Slicing a valley into transverse oscillators

A particle in two dimensions has H = −∇² + V with V = (2x² + 2)²(y − x)² (ħ²/2m = 1). E₀ is its lowest energy. Bound E₀ from below by solving for y at fixed x, and from above by a trial state.

Bounds are rounded outwards (lower ones down, upper ones up). Gaps and percentages come from the rounded numbers as printed.

At fixed x the y oscillator has energy at least 2x² + 2. So E₀ is at least the lowest level of a particle on the line, for which now V = 2x² + 2. That confines, though the valley's floor is flat. Its ground state is even, so work on x > 0. For real W(x), integrating ‖ψ′ + Wψ‖² by parts gives H = A†A + U, with A = d/dx + W and U = V + W′ − W² (W(0) = 0 leaves no boundary term). As A†A ≥ 0, E₀ ≥ inf U, and a number lies under U if the difference can be written with no negative term.

With W = ax, U = (2 − a²)x² + a + 2, and inf U is largest near a = 1.41. For W = 4x/3,
  W′ = 4/3 and W² = 16x²/9
  U = 2x²/9 + 10/3
  U − 10/3 = 2x²/9 ≥ 0
so E₀ ≥ 10/3 > 3.33.

Upper bound, in the plane. Under ψ², let x and y − κx be independent Gaussians with variances α and β, and means 0. The Gaussian has ⟨H⟩ = 1/(4α) + 1/(4β) + κ²/(4β) + β(12α² + 8α + 4) + (1 − κ)²(60α³ + 24α² + 4α), and α = 1/4, β = 1/4 and κ = 3/4 give E₀ ≤ 1 + 1 + 9/16 + 27/16 + 55/256 = 1143/256 < 4.47.

So 3.33 ≤ E₀ ≤ 4.47, a gap of 26% of the zero-point energy. Numerically (uncertified) E₀ ≈ 4.351. On the same scale the lower bound misses it by 23%, and the upper by 2.7%. The problem on the line has its level near 3.414, so slicing causes 92% of the best lower bound's miss.